OH⁸⁺ at a bond length of 0.4, 2sσ state: a lower bound for an excited state, by cutting at its nodes

An electron moves around two fixed nuclei on the z axis: A, of charge 8, at z = −0.2, and B, of charge 1, at z = 0.2. Its distances are a from A and b from B. In atomic units, without the constant Coulomb energy between A and B,
  H = −∇²/2 + V, with V = −8/a − 1/b.
Use the prolate spheroidal coordinates λ = 5(a + b)/2 and μ = 5(a − b)/2, and let p = λ² − μ², so that λ ≥ 1, −1 ≤ μ ≤ 1 and V = 35μ/p − 45λ/p. The eigenfunctions with angular momentum 0 about the axis can be taken to be a function of λ times a function of μ. E is the energy of the one with one node in λ and no nodes in μ, named here by its united-atom limit. Numerically, E ≈ −9.21635 (computed). The task is to prove E ≥ −9.22 without a basis set.

On functions of λ and μ, 0.08p(H + 9.22) acts as the sum of
  L = −(λ² − 1)∂²/∂λ² − 2λ∂/∂λ + 0.7376λ² − 3.6λ and
  M = −(1 − μ²)∂²/∂μ² + 2μ∂/∂μ + 2.8μ − 0.7376μ².
Let F be L's eigenvalue with one node, and G be M's with no nodes. If −9.22 is replaced by a higher energy, F + G falls, because p > 0, and it vanishes at E. So the claim is that F + G ≥ 0. Numerically F ≈ 1.33337 and G ≈ −1.33127, so the two lower bounds can afford to lose 0.00210 between them.

To bound an eigenvalue with n nodes, cut the range at any n points. Vanishing there is n conditions, so by the min–max principle the eigenvalue is at least the lowest of the pieces' own lowest eigenvalues, for functions that vanish at the cuts. Nothing is lost if the cuts are at the true nodes. By Barta's inequality, a piece's lowest eigenvalue is at least the infimum of w = Lφ/φ, or Mφ/φ, for any smooth φ that is positive inside it. Take φ to be exp(−S) times a factor that vanishes at the cuts, with separate coefficients in S on each piece. Each round works on one variable, and first tries moving its cuts, if any are free to move. If there are none, or that wins back too little of the loss, it adds a term instead. The terms to try are drawn at random from a short list. They are judged by the total over the pieces, since moving the cuts can share out a gain. Optimized values are only computed. The losses come from the printed numbers, as does the final percentage, which is rounded up.

A hydrogen-like 2s orbital with this energy has its radial node at r ≈ 0.233. At that distance from the axis in the midplane, λ = √(1 + 25r²), so first cut at λ = 1.5. With only λ in S, some piece has no bound (computed), so include ln(λ) too.
On 1 ≤ λ ≤ 1.5, with φ = (1.5 − λ) exp(−αλ − β ln(λ)),
  w = −β(λ² − 1)/λ² + 2β + (2α − 3.6)λ + 0.7376λ² − 2β(λ² − 1)/(λ(1.5 − λ)) − 2α(λ² − 1)/(1.5 − λ) + 2λ/(1.5 − λ) − (β/λ + α)²(λ² − 1).
The best choice is α ≈ 1.20 and β ≈ −0.018, for which inf w ≈ 3.50.
On λ ≥ 1.5, with φ = (λ − 1.5) exp(−αλ − β ln(λ)),
  w = −β(λ² − 1)/λ² + 2β + (2α − 3.6)λ + 0.7376λ² + 2β(λ² − 1)/(λ(λ − 1.5)) + 2α(λ² − 1)/(λ − 1.5) − 2λ/(λ − 1.5) − (β/λ + α)²(λ² − 1).
The best choice is α ≈ 0.643 and β ≈ 0.836, for which inf w ≈ −0.49.

μ needs no cut.
On −1 ≤ μ ≤ 1, with φ = exp(−αμ),
  w = −α²(1 − μ²) + (2.8 − 2α)μ − 0.7376μ².
The best choice is α ≈ 1.098, for which inf w ≈ −1.400.

Round 1. The bounds lose 1.8 on F and 0.069 on G, so work on F. The lowest piece is λ ≥ 1.5. A piece's level rises as it shrinks, so adjust the cut numerically, towards equal bounds. Rounded, the new cut is at λ = 1.7775, and inf w on the pieces is 1.3278 and 1.3279.

Round 2. The bounds lose 0.0056 on F and 0.069 on G, so work on G. The best S is about 1.1μ, for which w is −1.367, −1.392, −1.210, −0.894 and −0.428 at μ = −0.9, −0.5, 0, 0.4 and 0.8. Try another term in S:
  term | inf w
  μ² | −1.3499
  μ³ | −1.3694
  μ⁶ | −1.3888
Keep μ², so that S = αμ + βμ².

Round 3. The bounds lose 0.0056 on F and 0.019 on G, so work on G. The best S is about 1.1939μ + 0.05μ², for which w is −1.343, −1.347, −1.325, −1.180 and −0.819 at μ = −0.9, −0.5, 0, 0.4 and 0.8. Try another term in S:
  term | inf w
  1/(2 − μ) | −1.3365
  1/(2 + μ) | −1.3416
  ln(2 + μ) | −1.3406
Keep 1/(2 − μ), so that S = αμ + βμ² + γ/(2 − μ).

Round 4. The bounds lose 0.0056 on F and 0.0052 on G, so work on F. An attempt to move the cut gains little. The piece whose bound is furthest below its own computed level is λ ≥ 1.7775, where the best S is about 0.8518λ − 0.051 ln(λ), for which w is 1.3511, 1.3415, 1.3281, 1.4850 and 2.7078 at λ = 1.9, 2.6, 4.1, 7.8 and 15. Try another term in S:
  term | inf w on each piece
  λ² | 1.3285, 1.3279
  1/(1 + λ) | 1.3285, 1.3336
  ln(1 + λ) | 1.3286, 1.3379
On the unbounded piece, λ² or λ³ would send w to −∞, so neither is ever used there, and the last entry in such a row is just the old bound.
Keep ln(1 + λ), which has the highest total, so that S = αλ + β ln(λ) + γ ln(1 + λ).

Round 5. The bounds lose 0.0048 on F and 0.0052 on G, so work on G. The best S is about 1.09443μ + 0.02749μ² + 0.55/(2 − μ), for which w is −1.3341, −1.3358, −1.3252, −1.2800 and −1.2478 at μ = −0.9, −0.5, 0, 0.4 and 0.8. Try another term in S:
  term | inf w
  μ⁶ | −1.33430
  ln(2 − μ) | −1.33135
  μ⁴ | −1.33319
  1/(2 + μ) | −1.33378
Keep ln(2 − μ), so that S = αμ + βμ² + γ/(2 − μ) + δ ln(2 − μ).

Round 6. The bounds lose 0.0048 on F and 0.00008 on G, so work on F. The lowest piece is 1 ≤ λ ≤ 1.7775. A piece's level rises as it shrinks, so adjust the cut numerically, towards equal bounds. Rounded, the new cut is at λ = 1.77659, and inf w on the pieces is 1.33331 and 1.33335.

The bounds are now about 1.33331 and −1.33135, whose sum is safely positive. So it is enough to prove F ≥ 1.332 and G ≥ −1.332. On each piece, try subsets of the terms, and keep the fewest that leave room for rounding. Round their coefficients one at a time, optimizing the rest again. With these rounded coefficients, each piece's inequality is one for a polynomial on an interval, and is proved by Bernstein subdivision:
  1 ≤ λ ≤ 1.77659: φ = (1.77659 − λ) exp(−S) with S = 0.8599λ − 0.1 ln(1 + λ) gives w ≥ 1.332
  λ ≥ 1.77659: φ = (λ − 1.77659) exp(−S) with S = 0.8587λ − 0.096 ln(1 + λ) gives w ≥ 1.332
  −1 ≤ μ ≤ 1: φ = exp(−S) with S = 0.794μ − 0.0046μ² − 0.9 ln(2 − μ) gives w ≥ −1.332
Hence F + G ≥ 0, and E ≥ −9.22, which is within 0.040% of the computed E.